Inner projections for two particles in a one-dimensional trap, with Rydberg-dressed repulsion

Two particles in ℝ have H = ½(p₁² + p₂² + r₁² + r₂²) + V in oscillator units, with V = 10/(1 + r⁶) at distance r. E is the lowest level with even relative parity (as for bosons) and an unexcited centre of mass.

Bounds are rounded outwards (lower ones down, upper ones up). Gaps come from the printed numbers.

Write the state as f(r) times the free exp(−r²/4). On f, H = 1 + K + V, and means ⟨…⟩ have the weight exp(−r²/2). Here Krᵏ = k rᵏ − k(k − 1) rᵏ⁻², so Kr² = −2 + 2r² and Kr³ = −6r + 3r³. Its levels are 0, 2, 4, … ⟨Krᵏ⟩ = 0 and ⟨r⟩ = μ = √(2/π) ≈ 0.7978846 give ⟨r²⟩ = 1, ⟨r³⟩ = 2μ, ⟨r⁴⟩ = 3, ⟨r⁵⟩ = 8μ, ⟨r⁶⟩ = 15, ⟨r⁷⟩ = 48μ, ⟨r⁸⟩ = 105, ⟨r⁹⟩ = 384μ, ⟨r¹⁰⟩ = 945, ⟨r¹¹⟩ = 3840μ and ⟨r¹²⟩ = 10395.

Schwarz's inequality gives V ≥ |g⟩⟨g|/⟨g²/V⟩ for any g. Choosing g = (K − ε)f makes this weaker repulsion solvable: it lifts as many of K's levels above ε as the quadratic form G = ⟨fg⟩ + ⟨g²/V⟩ has negative directions. Try f = 1, with Kf = 0 and 1/V = (1 + r⁶)/10:
⟨(1 + r⁶)f²⟩ = ⟨1 + r⁶⟩ = 1 + 15 = 16.
So G = (8/5)ε² − ε, negative from 0 to 0.625. Hence E − 1 ≥ 0.625.

At ε = 1.78, one level must be lifted:
f = 1 − 5r² + 0.16r³
g = 8.22 − 0.96r − 1.1r² + 0.1952r³
⟨fg⟩ ≈ ⟨8.22 − 0.96r − 42.2r² + 6.3104r³ + 5.3464r⁴ − 1.152r⁵ + 0.031232r⁶⟩ ≈ −15.52
⟨g²/V⟩ ≈ ⟨6.75684 − 1.57824r − 1.71624r² + 0.532109r³ + 0.0835216r⁴ − 0.042944r⁵ + 6.76065r⁶ − 1.57824r⁷ − 1.71624r⁸ + 0.532109r⁹ + 0.0835216r¹⁰ − 0.042944r¹¹ + 0.0038103r¹²⟩ ≈ 15.36.
G ≈ −0.16 < 0, so E − 1 ≥ 1.78. Bazley's projection on 1, 2, 4, 8 and 16 of K's eigenfunctions gives 0.625, 1.662, 1.795, 1.844 and 1.9204.

Building f from the first n of 1, r², r³, …, with Rayleigh–Ritz in the same, encloses E − 1. Gaps are relative to V's shift of this level, about 1.93.
n | lower | upper | gap | time
2 | 1.66 | 2.03 | 19% | 9 ms
3 | 1.78 | 1.96 | 9.3% | 10 ms
4 | 1.79 | 1.94 | 7.8% | 10 ms
6 | 1.901 | 1.928 | 1.4% | 20 ms
8 | 1.908 | 1.926 | 0.93% | 30 ms
12 | 1.9227 | 1.9258 | 0.16% | 80 ms
16 | 1.92520 | 1.92571 | 0.026% | 0.12 s
24 | 1.925650 | 1.925700 | 0.0026% | 0.34 s
So 2.925650 ≤ E ≤ 2.925700.